First hole band in a continuum model of twisted bilayer WSe₂ at 3°

Take a moiré period of 6.3 nm and a mass of 0.43 mₑ, rounded so that a wave p = (h, j), in reciprocal vectors 60° apart, costs 118|p|² = 118(h² + hj + j²) meV. Summing over g = (1, 0), (−1, 1), (0, −1), and with illustrative couplings, one valley's holes see −42 Σ cos(g·r + 145°) in layer 1 and −42 Σ cos(g·r − 145°) in layer 2. Tunnelling out of layer 2 multiplies by −9 Σ exp(iq·r), over q = (−1/3, −1/3), (2/3, −1/3), (−1/3, 2/3). Bloch vector k has p = k + G + K in layer 1 and k + G − K in layer 2, with K = (1/3, 1/3). G is any reciprocal vector. With bands E₁(k) ≤ E₂(k) ≤ …, bound the first one's width W and the gap Δ = min E₂ − max E₁, and test whether the band is topological.

Bounds not marked as approximate are rounded outwards (lower ones down, upper ones up), scaled squared distances up and margins down. Percentages and bounds on W and Δ come from the printed numbers.

The potential is at least −114.2 and the tunnelling at most 27 in norm, so H ≥ 118|p|² − 141.2. Using that on the waves beyond a cutoff, in the Schur complement, gives a lower matrix to set against Ritz's. At Γ and ±K, combine each wave with its turns by 120°, which takes (1, 0) to (−1, 1), and by 240°, weighted by 1, ωᵐ and ω²ᵐ, with ω = exp(2πi/3). H conserves this rotation index m, and the waves with |p|² ≤ 1/3 give these small matrices:

k | m | layer: diagonal entry | size of coupling | lowest level ≤ | with more waves
Γ | 0 | 1: 118/3 − 42 cos 145° ≈ 73.74; 2: 118/3 − 42 cos 145° ≈ 73.74 | 18 | 55.74 | [45.55, 45.56]
Γ | 1 | 1: 118/3 − 42 cos 265° ≈ 42.994; 2: 118/3 − 42 cos 265° ≈ 42.994 | 9 | 34.00 | [28.31, 28.32]
Γ | 2 | 1: 118/3 − 42 cos 25° ≈ 1.27; 2: 118/3 − 42 cos 25° ≈ 1.27 | 9 | −7.73 | [−16.98, −16.97]
K | 0 | 1: 118/3 − 42 cos 145° ≈ 73.738; 2: 0 | 9√3 | −3.16 | [−24.78, −24.77]
K | 1 | 1: 118/3 − 42 cos 25° ≈ 1.27 | – | 1.27 | [−12.61, −12.60]
K | 2 | 1: 118/3 − 42 cos 265° ≈ 42.994 | – | 43.00 | [36.45, 36.46]

Inversion with the layers swapped gives −K the levels of K, with the same m. In the whole zone |k| ≤ 1/√3, and one lower matrix serves for all levels below −6 if the omitted waves lie higher:

waves | omitted waves at least | upper − lower for E₁ and E₂ at the corners
24 | 118(√(13/3) − 1/√3)² − 141.2 ≈ 126 | up to about 3.1
42 | 118(√(19/3) − 1/√3)² − 141.2 ≈ 303 | up to about 0.12
72 | 118(√(31/3) − 1/√3)² − 141.2 ≈ 679 | up to about 0.00093

The symmetry k → −k, the rotations and a mirror with complex conjugation leave 1/12 of the zone, a triangle with corners Γ = (0, 0), M = (1/2, 0) and K = (1/3, 1/3). Cut it into cells, and let μ ≤ E₁ be the lower matrix's least eigenvalue. For any point c, μ − 118|k − c|² is concave in k, so its least value at the corners bounds the whole cell. With rounded entries, four triangles give E₁ ≥ −25.88:

corners | μ there | c | 118 × squared distance to c | least difference
Γ, (1/4, 0), (1/6, 1/6) | −16.98, −19.17, −20.30 | (0.11, 0.11) | 4.29, 1.93, 1.14 | −21.44
(1/6, 1/6), (1/3, 1/12), K | −20.30, −21.31, −24.78 | (0.29, 0.29) | 5.39, 4.21, 0.67 | −25.69
(1/4, 0), M, (1/6, 1/6) | −19.17, −21.19, −20.30 | (0.35, 0.08) | 2.88, 2.00, 2.98 | −23.28
(1/3, 1/12), M, K | −21.31, −21.19, −24.78 | (0.39, 0.23) | 3.90, 4.69, 0.95 | −25.88

From above, freeze each cell's lowest state at its centre. Its energy is convex in k, so the corners prove E₁ ≤ −14.45:

corners | frozen state's energy there
Γ, (1/4, 0), (1/12, 1/12) | −14.45, −16.94, −17.48
(1/12, 1/12), (1/4, 0), (1/6, 1/6) | −16.87, −18.15, −19.21
(1/6, 1/6), M, K | −18.09, −18.15, −22.96
(1/4, 0), M, (1/6, 1/6) | −17.82, −18.47, −18.57

E₂ is bounded from below like E₁, after adding to the lower matrix a large multiple of the projector on the centre's lowest state, which has rank one. Conversely, E₁ ≤ −24.778 at K, E₁ ≥ −16.972 at Γ and E₂ ≤ −16.713 at M, so Δ ≤ 0.259 and W ≥ 7.806. The slack is the distance to that, as a share of it. Now bisect the worst cell repeatedly, each half keeping its parent's bound if that is better. Here the corner values and distances aren't rounded.

triangles, at most | min E₁ ≥ | max E₁ ≤ | min E₂ ≥ | W ≤ | slack | time
4 | −25.77 | −14.45 | −18.56 | 11.32 | 45% | 0.2 s
16 | −24.786 | −16.966 | −16.762 | 7.820 | 0.18% | 0.8 s
64 | −24.786 | −16.966 | −16.714 | 7.820 | 0.18% | 1.8 s

So 7.806 ≤ W ≤ 7.820 and 0.252 ≤ Δ ≤ 0.259 meV. The band is isolated, with Δ/W ≥ 0.032, and has m = 2, 0 and 0 at Γ, K and −K. Up to sign, their sum is the Chern number modulo 3, so it isn't zero.

As the phase varies from its 145°, these are the lowest state's m and the least margin by which it lies below the next:

phase | Γ | K | −K
10° | 0, by 43 | 0, by 42 | 0, by 42
40° | 0, by 42 | 0, by 41 | 0, by 41
70° | 2, by 2.5 | 0, by 25 | 0, by 25
100° | 2, by 8.5 | 0, by 11 | 0, by 11
130° | 2, by 8.4 | 0, by 10 | 0, by 10
160° | 2, by 10 | 0, by 16 | 0, by 16

So bands 1 and 2 touch at Γ between 40 and 70°.